CH⁶⁺ at a bond length of 6, lowest δ state: a moment bootstrap for the energy, and which identities to add

An electron moves around two fixed nuclei on the z axis: A, of charge 6, at z = −3, and B, of charge 1, at z = 3. Its distances are a from A and b from B. E is the lowest level with angular momentum 2 about the z axis. In atomic units, without the constant Coulomb energy between A and B,
  H = −∇²/2 + V, with V = −6/a − 1/b.
A large variational calculation gives E ≈ −2.16251 (computed), and the continuum for this symmetry starts at 0. The task is to prove a lower bound without a basis set.

Use the prolate spheroidal coordinates λ = (a + b)/6 and μ = (a − b)/6, and let p = λ² − μ², so that λ ≥ 1, −1 ≤ μ ≤ 1 and V = 5μ/(3p) − 7λ/(3p). The lowest state is unique and has no nodes beyond those that its symmetry forces, so it is χ times a function of λ and μ, where χ = (x + iy)². As ∇²χ = 0, ∇²(χf) = χΔf, where Δf = ∇²f + 2∇χ·∇f/χ. Then
  |∇λ|² = (λ² − 1)/(9p), |∇μ|² = (1 − μ²)/(9p), ∇λ·∇μ = 0, Δλ = 2λ/(3p), Δμ = −2μ/(3p).

Let ψ be the lowest state, ⟨X⟩ the mean of X with weight |ψ|², and g = ∇ ln(ψ/χ). For any function f, ⟨f(H − E)⟩ = 0, which after integrating by parts reads
  ⟨f|g|²/2 + f(V − E) − Δf/4⟩ = 0.
For any vector field Y, integrating by parts gives
  ⟨Y·g + div Y/2⟩ = 0,
where div includes the weight |χ|², so that div(h∇v) = ∇h·∇v + hΔv. Here Y and ∇f must stay bounded near the charges, have no jumps, and grow at most like a power, so that no boundary term is left. The bootstrap keeps a few of these identities, forgets that they come from a wave function, and allows any probability distribution of the configuration and of g that satisfies them. The bound is the lowest energy of any allowed distribution. An identity that this distribution already satisfies can't improve it alone. One that it violates may not either, if other distributions tie with it. To prove a bound, add the identities with multipliers, so that f and Y become sums. Completing the square in g gives
  ⟨f(V − E) − Δf/4 + div Y/2 − |Y|²/(2f)⟩ ≤ 0, provided that f ≥ 0.
So if the function in these brackets is nowhere negative with E₀ in place of E, then (E − E₀)⟨f⟩ ≥ 0, and E ≥ E₀. “Proved” means that this was verified rigorously for all configurations by Bernstein subdivision. Proved bounds are rounded down, and the gaps and their percentages come from the bounds and E as printed. Limits are for ε → 0⁺, and a vanishing probability can still add to a mean that is large there. The distributions are rounded, so they meet even the kept identities only to within about 3% of their terms.

Each round scans a list of 28 simple identities for single additions, taking each f with its matching Y. It also looks for groups, by adding all the identities up to some degree and, if they gain, dropping the least useful in turn. It sets aside additions that gain too little, are numerically doubtful, or would bring more than 6 new identities or 17 in all. Of the rest it keeps the one with the largest estimate of ln(old gap/new gap)/(n + 1), even if another has a better bound. Here n is the number of identities added, and the gap is to the computed E. Any other additions shown are picked afterwards, and only if their bounds are worse and don't nearly tie. The tests on the distributions also come afterwards, and play no part in the choice.

Start with (1) and (2):
  (1) f = 1: ⟨|g|²⟩/2 + 5⟨μ/p⟩/3 − 7⟨λ/p⟩/3 − E = 0.
  (2) Y = ∇λ: ⟨∇λ·g⟩ + ⟨λ/p⟩/3 = 0.
With f = 1 and Y = 12∇λ, E ≥ −8 is proved, which leaves a gap of 5.8 to the computed E.
The allowed distribution with the lowest energy is about this one (computed), which no wave function has:
  probability 1 at λ = 1/ε + 1, μ = 0 (far away, in the midplane), with g = −12∇λ
  probability 8ε at λ = 1, μ = ε − 1 (at A), with g = −12∇λ

Round 1. Some of the candidate identities, tested on this distribution with E = −8:
  (3) Y = μ∇μ: ⟨μ∇μ·g⟩ + ⟨1/p⟩/18 − 7⟨μ²/p⟩/18 = 0.
    Here the left side is 0 + 0.22 − 1.56 ≈ −1.34.
  (4) Y = ∇μ: ⟨∇μ·g⟩ − ⟨μ/p⟩/3 = 0.
    Here the left side is 0 + 1.33 ≈ 1.33.
  (5) Y = μ²∇μ: ⟨μ²∇μ·g⟩ + ⟨μ/p⟩/9 − 4⟨μ³/p⟩/9 = 0.
    Here the left side is 0 − 0.44 + 1.78 ≈ 1.34.
Adding identities to those kept so far would give (computed):
  (3): E ≥ −2.32
  (4): E ≥ −2.72
  (3) and (4): E ≥ −2.18
  (5): E ≥ −2.79
Keep (3) and (4). With f = 1 and Y = 6.1∇λ + (5.09 − 1.02μ)∇μ, E ≥ −2.184 is proved, which leaves a gap of 0.021.
The allowed distribution with the lowest energy is about this one (computed), which no wave function has:
  probability 0.979 at λ = 1.276, μ = −0.79 (1.5 from A), with g = −6.1∇λ − 5.9∇μ
  probability 0.021 at λ = 1.27, μ = 1 (on the axis, 0.81 from B), with g = −6.1∇λ − 4.07∇μ

Round 2. Some of the candidate identities, tested on this distribution with E = −2.184:
  (5) as above.
    Here the left side is −0.150 − 0.082 + 0.198 ≈ −0.034.
  (6) Y = λ∇μ: ⟨λ∇μ·g⟩ − ⟨λμ/p⟩/3 = 0.
    Here the left side is −0.307 + 0.313 ≈ 0.006.
  (7) f = λ: ⟨λ|g|²⟩/2 − ⟨λ/p⟩/6 − 7⟨λ²/p⟩/3 + 5⟨λμ/p⟩/3 − E⟨λ⟩ = 0.
    Here the left side is 2.58 − 0.21 − 3.83 − 1.57 + 2.79 ≈ −0.24.
  (8) Y = λ∇λ: ⟨λ∇λ·g⟩ + 7⟨λ²/p⟩/18 − ⟨1/p⟩/18 = 0.
    Here the left side is −0.548 + 0.639 − 0.056 ≈ 0.035.
Adding identities to those kept so far would give (computed):
  (5): E ≥ −2.1677
  (6): no gain (meaning under about 1% of what is left to gain)
  (7) and (8): no gain
Keep (5). With f = 1 and Y = 6.07∇λ + (5.45 − 0.96μ − 0.45μ²)∇μ, E ≥ −2.1678 is proved, which leaves a gap of 0.0053.
The allowed distribution with the lowest energy is about this one (computed), which no wave function has:
  probability 0.876 at λ = 1.277, μ = −0.72 (1.7 from A), with g = −6.07∇λ − 5.91∇μ
  probability 0.12 at λ = 1.28, μ = −1 (on the axis, 0.84 from A), with g = −6.07∇λ − 5.96∇μ
  probability 0.004 at λ = 1.3, μ = 1 (on the axis, 0.90 from B), with g = −6.07∇λ − 4.04∇μ

Round 3. Some of the candidate identities, tested on this distribution with E = −2.1678:
  (6) as above.
    Here the left side is −0.318 + 0.319 ≈ 0.001.
  (9) Y = μ³∇μ: ⟨μ³∇μ·g⟩ + ⟨μ²/p⟩/6 − ⟨μ⁴/p⟩/2 = 0.
    Here the left side is 0.093 + 0.100 − 0.203 ≈ −0.010.
  (10) f = μ: ⟨μ|g|²⟩/2 + ⟨μ/p⟩/6 − 7⟨λμ/p⟩/3 + 5⟨μ²/p⟩/3 − E⟨μ⟩ = 0.
    Here the left side is −1.50 − 0.12 + 2.23 + 1.00 − 1.62 ≈ −0.01.
  (11) Y = μ∇λ: ⟨μ∇λ·g⟩ + ⟨λμ/p⟩/3 = 0.
    Here the left side is 0.319 − 0.319 ≈ 0.000.
Adding identities to those kept so far would give (computed):
  (6): no gain
  (9): E ≥ −2.1655
  (10) and (11): E ≥ −2.1666
  (11): no gain
Keep (9). With f = 1 and Y = 6.065∇λ + (5.637 − 0.73μ − 0.64μ² − 0.24μ³)∇μ, E ≥ −2.1656 is proved, which leaves a gap of 0.0031.
The allowed distribution with the lowest energy is about this one (computed), which no wave function has:
  probability 0.6 at λ = 1.278, μ = −0.86 (1.3 from A), with g = −6.07∇λ − 5.94∇μ
  probability 0.4 at λ = 1.277, μ = −0.58 (2.1 from A), with g = −6.07∇λ − 5.89∇μ

Round 4. Some of the candidate identities, tested on this distribution with E = −2.1656:
  (7) as above.
    Here the left side is 2.56 − 0.21 − 3.73 − 1.61 + 2.77 ≈ −0.22.
  (8) as above.
    Here the left side is −0.534 + 0.622 − 0.054 ≈ 0.034.
  (6) as above.
    Here the left side is −0.319 + 0.322 ≈ 0.003.
  (11) as above.
    Here the left side is 0.323 − 0.322 ≈ 0.001.
  (10) as above.
    Here the left side is −1.50 − 0.13 + 2.26 + 1.00 − 1.62 ≈ 0.01.
Adding identities to those kept so far would give (computed):
  (6): no gain
  (11): no gain
  (10) and (11): no gain
  (6), (7) and (8): E ≥ −2.16454
Keep (6), (7) and (8). Leaving one of them out would give, for example (computed):
  (7) and (8) alone: no gain
  (6) and (7) alone: no gain
With f = 1 + 0.5063λ and Y = (6.204 + 3.16λ)∇λ + (5.3746 + 3λ − 1.52μ − 1.5μ² − 0.6μ³)∇μ, E ≥ −2.1646 is proved, which leaves a gap of 0.0021.
The allowed distribution with the lowest energy is about this one (computed), which no wave function has:
  probability 0.595 at λ = 1.27, μ = −0.86 (1.2 from A), with g = −6.22∇λ − 5.94∇μ
  probability 0.4 at λ = 1.266, μ = −0.58 (2.1 from A), with g = −6.22∇λ − 5.89∇μ
  probability 0.005 at λ = 3, μ = 1 (on the axis, 6.0 from B), with g = −6.23∇λ − 4.27∇μ
  probability 0.042ε at λ = 1/ε + 1, μ = 1 (far away, on the axis, on the side of B), with g = −6.24∇λ − 5.93∇μ

Round 5. Some of the candidate identities, tested on this distribution with E = −2.1646:
  (10) as above.
    Here the left side is −1.53 − 0.13 + 2.27 + 1.02 − 1.60 ≈ 0.03.
  (11) as above.
    Here the left side is 0.321 − 0.325 ≈ −0.004.
  (12) f = λ²: ⟨λ²|g|²⟩/2 + ⟨1/p⟩/18 − 7⟨λ²/p⟩/18 − 7⟨λ³/p⟩/3 + 5⟨λ²μ/p⟩/3 − E⟨λ²⟩ = 0.
    Here the left side tends to +∞.
  (13) Y = λ²∇λ: ⟨λ²∇λ·g⟩ + 4⟨λ³/p⟩/9 − ⟨λ/p⟩/9 = 0.
    Here the left side tends to −∞.
  (14) Y = μ²∇λ: ⟨μ²∇λ·g⟩ + ⟨λμ²/p⟩/3 = 0.
    Here the left side is −0.261 + 0.259 ≈ −0.002.
Adding identities to those kept so far would give (computed):
  (10) and (11): E ≥ −2.16443
  (12) and (13): E ≥ −2.16276
  (11): E ≥ −2.16443
  (14): E ≥ −2.16446
Keep (12) and (13). Leaving one of them out would give, for example (computed):
  (12) alone: E ≥ −2.16282
With f = 1 − 0.0078λ + 0.003λ² and Y = (5.9011 + 0.128λ − 0.018λ²)∇λ + (5.61 − 0.718μ − 0.634μ² − 0.24μ³)∇μ, E ≥ −2.16277 is proved, which leaves a gap of 0.00026.
The allowed distribution with the lowest energy is left out, because once rounded it would make an addition that gains look useless.

Round 6. Some of the candidate identities:
  (15) Y = λ²∇μ: ⟨λ²∇μ·g⟩ − ⟨λ²μ/p⟩/3 = 0.
  (16) f = μ²: ⟨μ²|g|²⟩/2 − ⟨1/p⟩/18 + 7⟨μ²/p⟩/18 − 7⟨λμ²/p⟩/3 + 5⟨μ³/p⟩/3 − E⟨μ²⟩ = 0.
Adding identities to those kept so far would give (computed):
  (11): E ≥ −2.162757
  (15): E ≥ −2.162721
  (14): E ≥ −2.162725
  (10) and (11): E ≥ −2.162743
  (10), (11), (14) and (16): E ≥ −2.162591
Keep (10), (11), (14) and (16). Leaving one of them out would give, for example (computed):
  (10), (11) and (14) alone: E ≥ −2.162717
  (10), (11) and (16) alone: E ≥ −2.162718
With f = 1 + 0.0032λ − 0.3785μ + 0.0035λ² − 0.259μ² and Y = (5.89612 + 0.221λ − 2.3μ − 0.02λ² − 1.6μ²)∇λ + (5.53768 + 0.03λ − 2.9004μ − 1.7024μ² − 0.027μ³)∇μ, E ≥ −2.162594 is proved, which leaves a gap of 0.000084.
The allowed distribution with the lowest energy is left out, because once rounded it would make an addition that gains look useless.

Round 7. Some of the candidate identities:
  (17) f = μ³: ⟨μ³|g|²⟩/2 − ⟨μ/p⟩/6 + 2⟨μ³/p⟩/3 − 7⟨λμ³/p⟩/3 + 5⟨μ⁴/p⟩/3 − E⟨μ³⟩ = 0.
  (18) Y = μ³∇λ: ⟨μ³∇λ·g⟩ + ⟨λμ³/p⟩/3 = 0.
  (19) Y = λμ∇μ: ⟨λμ∇μ·g⟩ + ⟨λ/p⟩/18 − 7⟨λμ²/p⟩/18 = 0.
  (20) f = λ³: ⟨λ³|g|²⟩/2 + ⟨λ/p⟩/6 − 2⟨λ³/p⟩/3 − 7⟨λ⁴/p⟩/3 + 5⟨λ³μ/p⟩/3 − E⟨λ³⟩ = 0.
  (21) Y = λ³∇λ: ⟨λ³∇λ·g⟩ + ⟨λ⁴/p⟩/2 − ⟨λ²/p⟩/6 = 0.
Adding identities to those kept so far would give (computed):
  (17) and (18): E ≥ −2.162550
  (19): E ≥ −2.162585
  (20) and (21): E ≥ −2.162589
  (15): no gain
Keep (17) and (18). Leaving one of them out would give, for example (computed):
  (17) alone: E ≥ −2.162586
  (18) alone: E ≥ −2.162585
With f = 1 + 0.00147λ − 0.264μ + 0.0031λ² − 0.4246μ² − 0.2139μ³ and Y = (5.90993 + 0.1944λ − 1.6μ − 0.019λ² − 2.6μ² − 1.3μ³)∇λ + (5.598247 + 0.02λ − 2.40377μ − 3.0627μ² − 1.3263μ³)∇μ, E ≥ −2.162552 is proved, which leaves a gap of 0.000042.

With 17 identities, the gap is 0.00072% of the first one, and 0.0019% of the binding energy.